Branching on symmetry in a 2-RDM bound: one Ge–C σ bond and two unpaired electrons of the triplet [CH2]=[Ge] with its C–Ge bond stretched to 3.45 Å

The triplet CH₂Ge (SMILES [CH2]=[Ge]), with its C–Ge bond stretched from 1.97 to 3.45 Å. It lies in the yz plane. We keep 4 electrons in 7 localized ROHF/def2-SVP orbitals of the triplet, and freeze the other 36. Filled in the mean field: 1 = σ(C–Ge). Half filled: 2 = py(Ge), 3 = px(C). Empty: 4 = σ*(C–Ge), 5 = outer σ(C–Ge), 6 = outer hybrid(C), 7 = outer dyz(Ge). Outer orbitals lie beyond the valence shells.

H = Σ h_pq E_pq + ½ Σ (pq|rs)(E_pq E_rs − δ_qr E_ps), where E_pq = a_p†a_q + b_p†b_q, and a and b annihilate up and down electrons. Our bounds are for this finite model, defined by these rounded integrals, with h_pq = h_qp, (pq|rs) = (qp|rs) = (rs|pq) and all others zero. Repulsion integrals under 3 were replaced by their mean field. All energies are in millihartree.
h11 = −1368, h22 = −868, h33 = −1212, h44 = −1049, h55 = −603, h66 = −430, h77 = −405, h14 = −191, h15 = 131, h27 = −83, h36 = 185, h45 = 112
(11|11) = 433, (11|22) = 204, (11|33) = 400, (11|44) = 326, (11|55) = 402, (11|66) = 389, (11|77) = 239, (22|22) = 356, (22|33) = 144, (22|44) = 271, (22|55) = 197, (22|66) = 146, (22|77) = 325, (33|33) = 536, (33|44) = 281, (33|55) = 392, (33|66) = 483, (33|77) = 177, (44|44) = 326, (44|55) = 311, (44|66) = 277, (44|77) = 291, (55|55) = 395, (55|66) = 388, (55|77) = 228, (66|66) = 467, (66|77) = 177, (77|77) = 335
(12|12) = 5, (13|13) = 48, (14|14) = 113, (15|15) = 68, (16|16) = 26, (17|17) = 18, (24|24) = 15, (25|25) = 4, (27|27) = 53, (34|34) = 14, (35|35) = 20, (36|36) = 108, (45|45) = 71, (46|46) = 15, (47|47) = 37, (56|56) = 47, (57|57) = 8
(11|14) = 115, (11|15) = −56, (11|27) = 31, (11|36) = −101, (11|45) = −87, (22|14) = −60, (22|15) = −9, (22|36) = −6, (22|45) = 43, (33|14) = 144, (33|15) = −73, (33|27) = 24, (33|36) = −131, (33|45) = −111, (44|14) = 19, (44|15) = −48, (44|27) = 15, (44|36) = −61, (44|45) = −20, (55|14) = 106, (55|15) = −59, (55|27) = 30, (55|36) = −100, (55|45) = −88, (66|14) = 138, (66|15) = −77, (66|27) = 23, (66|36) = −128, (66|45) = −111, (77|14) = −51, (77|15) = −9, (77|27) = 5, (77|36) = −13, (77|45) = 33
(12|17) = 4, (12|24) = −8, (12|47) = −3, (13|16) = −22, (13|34) = 22, (13|35) = −14, (13|46) = −22, (13|56) = 44, (14|15) = −46, (14|27) = 6, (14|36) = −64, (14|45) = −82, (15|27) = 7, (15|36) = 63, (15|45) = 43, (16|34) = −14, (16|35) = 22, (16|46) = 17, (16|56) = −22, (17|24) = −5, (17|47) = −22, (24|25) = 5, (24|47) = 5, (27|45) = −8, (34|35) = −10, (34|46) = −12, (34|56) = 22, (35|46) = 13, (35|56) = −15, (36|45) = 60, (46|56) = −23, (47|57) = 9

We want a narrow window on the energy E of the lowest triplet. Does symmetry help more than further positivity conditions? The variational 2-RDM (two-electron reduced density matrix) lower bound, or bootstrap, is a semidefinite program. Its unknowns are the one- and two-body moments (expectation values), and it minimizes ⟨H⟩ under conditions that the true state meets. The moments that it finds, the minimizer, need not be those of any state. They can be taken real, and averaged over spin rotations and the changes of orbitals' signs that leave H unchanged. For an open shell, averaging over rotations makes the program smaller but the bound weaker. We start with the sum rules ⟨N⟩ = 4, ⟨E_pq N⟩ = 4⟨E_pq⟩ and ⟨S²⟩ = 2, and with ⟨O†O⟩ ≥ 0 for every O that removes two electrons (the P condition), adds two (Q) or moves one (G). Our plan from the start is to branch on a symmetry. In the first step we compare that with some cheap conditions, and then we set a target for the gap. At each later step we try further conditions, going on to larger ones, up to a limit, if none gains much. We shortlist them by their results, and from that list keep the cheapest that meets the target, or else the cheapest that gains at least two thirds as much as the best.

For orbital 1, say, α1 = a1†a1, β1 = b1†b1, α1′ = 1 − α1, n1 = E11, m1 = 2 − n1, q1 = n1 − 1, S1 is its spin, and s1 projects on single occupation. A configuration lists the number of electrons in each orbital. The upper bound comes from a trial state, here the lowest triplet eigenvector, at −3138.980. Its main configurations, with their weights rounded down, are 2110000 82.4%, 1111000 9.2%, 0112000 6.8%, 0111100 0.41%, 1101010 0.38%, 1110100 0.34%. Numbers are computed in floating point unless they are called proved. Proved bounds are rounded outwards. Unproved energies and gains can be off by 1 in their last digit, as we round them so that they add up. Working uses the printed numbers, an expectation value given without working uses the unrounded moments, and a 0 may be a small number rounded.

Step 1. P, Q and G give −3149.431, which leaves a gap of 10.451. We show a few of the moments, rounded, in units of 10⁻⁴. We mostly pick ones that differ a lot from the trial state's, or that a test below depends on.
moment | meaning | trial state | minimizer
q3 | excess electrons in px(C) | −51 | −416
s3 | px(C) singly occupied | 9945 | 9566
m1q2 | holes in σ(C–Ge) times excess electrons in py(Ge) | −9 | −777
m1q3 | holes in σ(C–Ge) times excess electrons in px(C) | −49 | 485
S3·S4 | spin correlation of px(C) and σ*(C–Ge) | −408 | 34
E41 | an electron from σ(C–Ge) to σ*(C–Ge) | −1236 | −1014
E41² | a pair from σ(C–Ge) to σ*(C–Ge) | −4755 | −5524
Against the trial state, the minimizer changes the terms of H that move no electrons by +10.00. Among the others, it saves most on moving a pair from σ(C–Ge) to σ*(C–Ge) (−8.69), then an electron from σ(C–Ge) to σ*(C–Ge) (−5.25), then an electron from σ(C–Ge) to outer σ(C–Ge) (−3.06).

To find the numbered tests, we scan thousands of simple inequalities at the minimizer, and pick a few that it breaks, favouring short ones with a large estimated gain. For contrast, we sometimes add one that it meets.

(1) X = α3 + β3 − α1′ takes integer values, so X(X − 1) ≥ 0.
⟨½X(X − 1)⟩ = ⟨α1′ − α1′α3 − α1′β3 + α3β3⟩ = 1252 − 691 − 804 + 9 = −234, which is impossible. The trial state gives 26.7.

Erdahl's T1 condition is ⟨O†O + OO†⟩ ≥ 0 for any sum O of products of three annihilators. The three-body terms cancel. T2 is like T1, but for products of a creator followed by two annihilators. T2′ extends T2 by letting each of its two squares add its own single annihilators, on any of the same orbitals, to O. Braces limit O to some orbitals. Three sets in braces give the orbitals for each of O's three factors. Doublet or quartet limits O to that spin. We can ask that a few orbitals have a positive reduced density matrix, with only the electron numbers and spins that the other orbitals can complete. Its higher moments are new unknowns, shared with any other condition on those orbitals.
A condition's cost is its number of Lagrange multipliers: one for an equation or inequality, and r(r + 1)/2 for each spin block with r rows, which makes 3724 for P, Q and G. Its least eigenvalue is that of its matrix at the current minimizer, in the moments' units, with a row for each distinct product of operators. Its gain is the rise in the bound when we add it and solve again. A density matrix has a row for each allowed state. Higher moments are chosen to make the least eigenvalue as large as possible, even where kept conditions share them.
To search for good orbitals for a type of condition, we estimate the gains of many choices, solve with up to three of the most promising, and list the best. Other candidates may just take the orbitals of a numbered test. In all we solve with 11 conditions, and list 5.
condition | cost | least eigenvalue | gain
density matrix of {1,3} | 14 | −78 | 1.473
density matrix of {1,3,4} | 77 | −57 | 3.766
doublet T1 on {1,4}{1,2,3}{1,2,4} | 136 | −404 | 4.644
T2′ on {2,3,4}†{1,4}{1,2,4} | 573 | −404 | 3.154
T1 on {1,2,3,4,5} | 875 | −412 | 6.610

Now consider symmetry. Every term of H changes the number of electrons in {3,6}, {2,7} or {1,4,5} by an even amount, so an eigenstate can be taken to have a definite parity there, which is that of the number of singly occupied orbitals.
{3,6} is odd in the trial state, which requires −1 + s3 + s6 = 0. The minimizer has ⟨−1 + s3 + s6⟩ = −10000 + 9566 + 64 = −370, which shows that it mixes in the other parity.
{2,7} is odd in the trial state, which requires −1 + s2 + s7 = 0. The minimizer has ⟨−1 + s2 + s7⟩ = −10000 + 9765 + 5 = −230, which shows that it mixes in the other parity.
{1,4,5} is even in the trial state, which requires four inequalities. The minimizer does worst on s1 − s4 + s5 ≥ 0, with ⟨s1 − s4 + s5⟩ = 290 − 973 + 88 = −595, which shows that it mixes in the other parity.

We can add the density matrix of such a set with both parities, or branch: solve once with only its even states and once with only its odd ones, and take the lower of the two bounds.
orbitals | both parities | even | odd | gain
{3,6} | −3149.431 | −3099.517 | −3147.596 | 1.835
{2,7} | −3149.431 | −3094.018 | −3147.173 | 2.258
{1,4,5} | −3148.171 | −3147.950 | −3109.278 | 1.481
As planned, we branch. Going by the table, we pick {2,7}, which gains less than the best of the conditions above, even though we put a low cap on their cost. Adding all of T1 instead would gain 7.641 at a cost of 6958. The even branch is already above the trial state, so only the odd one needs more work, and its gap is 8.193. We set a target of 2. From now on, a density matrix keeps only the states that can occur in that branch.

Step 2.
moment | meaning | trial state | minimizer
m1q2 | holes in σ(C–Ge) times excess electrons in py(Ge) | −9 | −212
S1·S3 | spin correlation of σ(C–Ge) and px(C) | 84 | 298
S3·S4 | spin correlation of px(C) and σ*(C–Ge) | −408 | −92
E31² | a pair from σ(C–Ge) to px(C) | 4 | −419
E41² | a pair from σ(C–Ge) to σ*(C–Ge) | −4755 | −5605

The negative eigenvalues of the whole T1 matrix, over spin orbitals, add up to −2579 in those units, with most weight on products of the orbitals 134 (29%), 124 (27%), 133 (11%) and 224 (7%). Those of T2 add up to −9347, led by 1†14 (15%), 1†13 (10%), 1†12 (10%) and 4†24 (8%).

(2) X = β1′ + α2 + β2 − 1 takes integer values, so X(X − 1) ≥ 0.
⟨½X(X − 1)⟩ = ⟨1 − β1′ − α2 − β2 + β1′α2 + β1′β2 + α2β2⟩ = 10000 − 1329 − 4995 − 4995 + 603 + 621 + 5 = −90, which is impossible. The trial state gives 4.1.

(3) An orbital that is empty or doubly occupied acts as a spin ½ (Anderson's pseudospin), which adding a pair flips. W = ¼[(n1 − 1)(n3 − 1) + (E13² + E31²)] is a product of the pseudospins of σ(C–Ge) and px(C). It is ¼ or −¾ if neither is singly occupied, and otherwise 0. So W ≥ −¾(1 − s3).
⟨¾(1 − s3) + W⟩ = ⟨¾ + ¼ q3 − ¾ s3 − ¼ m1q3 + ½ E31²⟩ = 7500 + ¼(−278) − ¾(9705) − ¼(261) + ½(−419) = −123, which is impossible. The trial state gives 43.

(4) The spin of px(C) can couple to σ(C–Ge) only while that holds one electron, and S1·S3 is −¾ in a singlet and ¼ in a triplet. So S1·S3 ≤ ¼ s1.
⟨¼ s1 − S1·S3⟩ = ¼(381) − 298 ≈ −203, which is impossible. The trial state gives 171. Mixing in 203/374 ≈ 54% of the trial state would repair it, so alone it can close at most that much of the gap.

We solve with 15 conditions, and list 11.
condition | cost | least eigenvalue | gain
(4) alone | 1 | – | 0.402
density matrix of {1,3} | 14 | −102 | 1.081
density matrix of {1,2} | 14 | −38 | 0.631
(3) for every choice of orbitals | 42 | – | 0.594
(2) for every choice of orbitals | 42 | – | 0.639
T2′ on {1}†{2,3}{1,2,4} | 205 | −376 | 1.912
density matrices of {1,2,3}, {1,2,4} and {1,3,4} | 219 | −67 | 4.046
quartet T2 on {1,2,3,4} | 300 | −239 | 0.933
density matrix of {1,2,3,4} | 352 | −26 | 5.646
T1 on {1,4}{2,3,4}{1,2,4,5,6} | 846 | −364 | 5.121
T1 on {1,2,3,4,5} | 875 | −366 | 5.124
We keep the density matrices of {1,2,3}, {1,2,4} and {1,3,4}, and the gap falls to 4.147.

Step 3. The unit is now 10⁻⁵.
moment | meaning | trial state | minimizer
q2n5 | excess electrons in py(Ge) times electrons in outer σ(C–Ge) | −11 | −123
q2n7 | excess electrons in py(Ge) times electrons in outer dyz(Ge) | −87 | −140
S1·S2 | spin correlation of σ(C–Ge) and py(Ge) | 218 | −2056
S2·S3 | spin correlation of py(Ge) and px(C) | 17716 | 21821
E41 | an electron from σ(C–Ge) to σ*(C–Ge) | −12359 | −12623

The negative eigenvalues of T1 add up to −18968, led by 234 (45%), 123 (44%), 134 (3%) and 124 (1%). Those of T2 add up to −89387, led by 3†24 (10%), 2†34 (10%), 4†23 (10%) and 2†13 (9%).

(5) X = α2 + β2 + α5 + α7 + β7 − 1 takes integer values, so X(X − 1) ≥ 0.
⟨½X(X − 1)⟩ = ⟨1 − α2 − β2 − α5 − α7 − β7 + α2β2 + α2α5 + β2α5 + α2α7 + β2α7 + α2β7 + β2β7 + α5α7 + α5β7 + α7β7⟩ = 100000 − 49930 − 49930 − 567 − 86 − 86 + 1 + 262 + 243 + 8 + 8 + 8 + 8 + 9 + 11 + 15 = −26, which is impossible. The trial state gives 5.5. So alone it can close at most 26/31.5 ≈ 83% of the gap.

We solve with 13 conditions, and list 7.
condition | cost | least eigenvalue | gain
(5) alone | 1 | – | 0.030
(5) for every choice of orbitals | 105 | – | 0.045
density matrices of {1,2,7}, {1,4,5} and {2,3,7} | 115 | −25 | 0.235
quartet T2 on {1,2,3,4} | 300 | −545 | 0.171
density matrix of {1,2,3,4} | 352 | −379 | 1.600
T2′ on {1,3,4}†{2}{1,3,4} | 396 | −5795 | 1.429
T1 on {3,6}{1,4,5}{1,2,4,5} | 543 | −4433 | 1.387
We keep the density matrix of {1,2,3,4}, and the gap falls to 2.547.

Step 4. The unit is now 10⁻⁴.
moment | meaning | trial state | minimizer
S1·S3 | spin correlation of σ(C–Ge) and px(C) | 84 | 126
S2·S5 | spin correlation of py(Ge) and outer σ(C–Ge) | −4 | −37
S3·S4 | spin correlation of px(C) and σ*(C–Ge) | −408 | −330
E41² | a pair from σ(C–Ge) to σ*(C–Ge) | −4755 | −4857
E51E63 | electrons from σ(C–Ge) to outer σ(C–Ge) and from px(C) to outer hybrid(C) | −406 | −540
Against the trial state, the minimizer changes the terms of H that move no electrons by +2.88. Among the others, it saves most on moving two electrons from σ(C–Ge) and px(C) to outer σ(C–Ge) and outer hybrid(C) (−1.79), then a pair from σ(C–Ge) to σ*(C–Ge) (−1.16), then two electrons from σ(C–Ge) and px(C) to σ*(C–Ge) and outer hybrid(C) (−0.99).

The negative eigenvalues of T1 add up to −158, led by 134 (28%), 114 (15%), 124 (14%) and 117 (10%). Those of T2 add up to −1234, led by 3†14 (7%), 1†13 (5%), 4†24 (5%) and 4†34 (4%).

(6) The spin of outer σ(C–Ge) can't pair fully with σ(C–Ge) and py(Ge) at once. They have spin j ≤ 1, and its product with a spin ½ is at least −(j + 1)/2. So S5·(S1 + S2) ≥ −s5.
⟨s5 + S1·S5 + S2·S5⟩ = 98 + (−41) + (−37) = 20, so it holds. The trial state gives 52.

We solve with 8 conditions, and list 5.
condition | cost | least eigenvalue | gain
quartet T2 on {1,2,3} | 45 | 478 | 0.000
density matrices of {1,3,6}, {1,4,5} and {3,4,6} | 213 | −2.2 | 0.401
density matrix of {1,3,4,6} | 307 | −2.7 | 0.647
T2′ on {3,6}†{1,4,5}{1,4,5} | 427 | −37 | 0.257
T1 on {1,3,5}{3,4,5}{1,4,5,6} | 650 | −26 | 0.399
We keep the density matrix of {1,3,4,6}, and the gap falls to 1.900.

That meets the target. Without branching, the same additions and the density matrix of {2,7} with both parities would leave 2.402. For comparison, the odd branch would leave 2.546 with all of T1 at a cost of 6958, or 0.402 with all of T2′ at a cost of 74781.

For the member of the multiplet with Sz = S, which S₊ annihilates, instead of the average over rotations, P, Q and G alone would cost 10675 and leave an energy gap of 0.650.

For the conditions that we kept, the Lagrange multipliers write H as a constant plus terms with nonnegative expectation values (a sum-of-squares certificate, too long to print). Rounding them and the trial state, checking in exact arithmetic and rounding the result outwards proves that the even branch is at least −3094.019, and that −3140.880 ≤ E ≤ −3138.980.
Evaluating the certificate in the trial state shows where the remaining gap is, rounded so as to add up: 0.503 in P, 0.012 in Q, 1.087 in G, 0.040 in the density matrices of {1,2,3}, {1,2,4} and {1,3,4}, 0.111 in the density matrix of {1,2,3,4} and 0.147 in the density matrix of {1,3,4,6}. The other condition has under 0.001.